Contact forces on a line: energy bounds for AAABBB with masses 4 : 1

Particles on a continuous line, at zero total momentum, have H = Σpᵢ²/2mᵢ − Σgᵢⱼ δ(xᵢ − xⱼ), with ħ = 1, masses m_A = 4 and m_B = 1, and couplings g_AA = 0, g_AB = 1 and g_BB = 0. Like particles are bosons. Bound the bottom E of the spectrum of AAABBB, and test its stability.

Bounds given as decimals are rounded outwards (lower ones down, upper ones up), and decimal values of ε down. Percentages come from the printed numbers.

Pairs. If the kinetic energy is shared out as Σaᵢⱼpᵢⱼ², with pᵢⱼ conjugate to xᵢ − xⱼ, each attractive pair contributes at least −g²/4a. With μ the reduced mass, the naive a = 1/(10μ) drops the pairs' overall motion, and Hall and Post's a = (mᵢ + mⱼ)/(2μΣm) does not. Their optimized version also mixes spectators' momenta into each pᵢⱼ (particles are numbered alphabetically). Percentages are gaps to the best upper bound, relative to its size.
The attractive pairs AB get a = 1/8 and E ≥ 9 × (−2) = −18 (206%), or a = 5/24 and E ≥ 9 × (−6/5) = −54/5 (84%). With p₁₄ = (p₁ − p₄)/2 + (41/302)(p₂ + p₃) + (69/302)(p₅ + p₆), the shares can be a = 0.31398, rounded down, and E ≥ −7.167 (22%).

Orderings. Cut space into the orderings of the particles, and split each contact's g into shares y and y′ for the two orderings that meet there. In one ordering, give the particles numbers u that step up by y from left to right. Completing the squares |∂ᵢΨ + 2mᵢuᵢΨ|², with Σmu shifted to 0, absorbs those shares and leaves the energy ε = −2[Σmu² − (Σmu)²/Σm], so E ≥ min ε. One choice is y = g/2. Another is Barta's, 2mᵢuᵢ = −∂ᵢ ln ψ for ψ = exp(−Σκᵢⱼ|xᵢ − xⱼ|) with κ = μg, and then ε is ψ's local energy. Mirror images are counted together.
Here κ = 0 (AA), 4/5 (AB) and 0 (BB).
ordering | ε for y = g/2 | 2mu from ψ | its ε
AAABBB | −6/5 | −12/5, −12/5, −12/5, 12/5, 12/5, 12/5 | −54/5
AABABB | −10 | −12/5, −12/5, 4/5, −4/5, 12/5, 12/5 | −38/5
AABBAB | −118/15 | −12/5, −12/5, 4/5, 4/5, 4/5, 12/5 | −126/25
AABBBA | −82/15 | −12/5, −12/5, 4/5, 4/5, 4/5, 12/5 | −78/25
ABAABB | −118/15 | −12/5, −4/5, −4/5, −4/5, 12/5, 12/5 | −174/25
ABABAB | −106/5 | −12/5, −4/5, −4/5, 4/5, 4/5, 12/5 | −22/5
ABABBA | −262/15 | −12/5, −4/5, −4/5, 4/5, 4/5, 12/5 | −62/25
ABBAAB | −34/5 | −12/5, −4/5, −4/5, 4/5, 4/5, 12/5 | −22/5
BAAABB | −22/15 | −12/5, −4/5, −4/5, −4/5, 12/5, 12/5 | −222/25
BAABAB | −142/15 | −12/5, −4/5, −4/5, 4/5, 4/5, 12/5 | −158/25
Halving is limited by ABABAB, where u = (0, 1/2, 1, 3/2, 2, 5/2) and E ≥ −2[115/4 − (33/2)²/15] = −106/5 (260%). Barta's choice is limited by AAABBB, and gives E ≥ −54/5 (84%).

Best shares. Maximizing min ε, with y + y′ ≥ g at each contact, is a convex problem, whose solution is rounded here. The last column compares its multipliers with the orderings' probabilities in the best one-term trial state, each rounded so that they add up to 1.
ordering | y | ε | probability
AAABBB | 0, 0, 1.13, 0, 0 | −6.130 | 0.085 / 0.058
AABABB | 0, 0.56, −0.13, 0.91, 0 | −6.009 | 0.093 / 0.077
AABBAB | 0, 0.66, 0, 0.09, 0.73 | −6.138 | 0.075 / 0.083
AABBBA | 0, 0.73, 0, 0, 0.27 | −6.089 | 0.035 / 0.055
ABAABB | 0.04, 0.44, 0, 0.99, 0 | −6.132 | 0.113 / 0.104
ABABAB | 0.09, 0.34, 0.4, 0.01, 0.79 | −6.070 | 0.093 / 0.112
ABABBA | 0.14, 0.27, 0.5, 0, 0.21 | −6.027 | 0.045 / 0.075
ABBAAB | 0.17, 0, 0.6, 0, 0.86 | −6.103 | 0.089 / 0.112
BAAABB | 0.96, 0, 0, 1.05, 0 | −6.080 | 0.197 / 0.156
BAABAB | 0.91, 0, 0.5, −0.05, 0.83 | −6.103 | 0.175 / 0.168
So E ≥ −6.138, and with six decimals in y, E ≥ −6.091 (3.6%, 0.1 s).

Upper bounds. The state exp(−Σ c × gap between neighbours) is continuous if each rate c depends only on the two groups that the gap separates, and an ordering then has weight Π1/c, as does its mirror image.
Barta's ψ has c = 12/5 (A|AABBB), 12/5 (B|AAABB), 24/5 (AA|ABBB), 16/5 (AB|AABB), 24/5 (BB|AAAB), 36/5 (AAA|BBB) and 4 (AAB|ABB), and the weighted mean of its ε gives E ≤ −5.387. Rates (3.3, 2.2, 5.4, 4, 4.3, 6.3, 4.7) give −5.828, and a sum of six such terms gives −5.881 (3.3 s).

Result. The same method bounds the fragments, whose energies are the break-up thresholds. For the whole cluster, −6.091 ≤ E ≤ −5.881. The thresholds obey E(AAABB) ≥ −3.798, E(AABBB) ≥ −3.355, E(AABB) + E(AB) ≥ −2.538 and E(ABB) + E(AAB) ≥ −1.809, and the rest are no lower than the last, so AAABBB is stable by at least 2.0.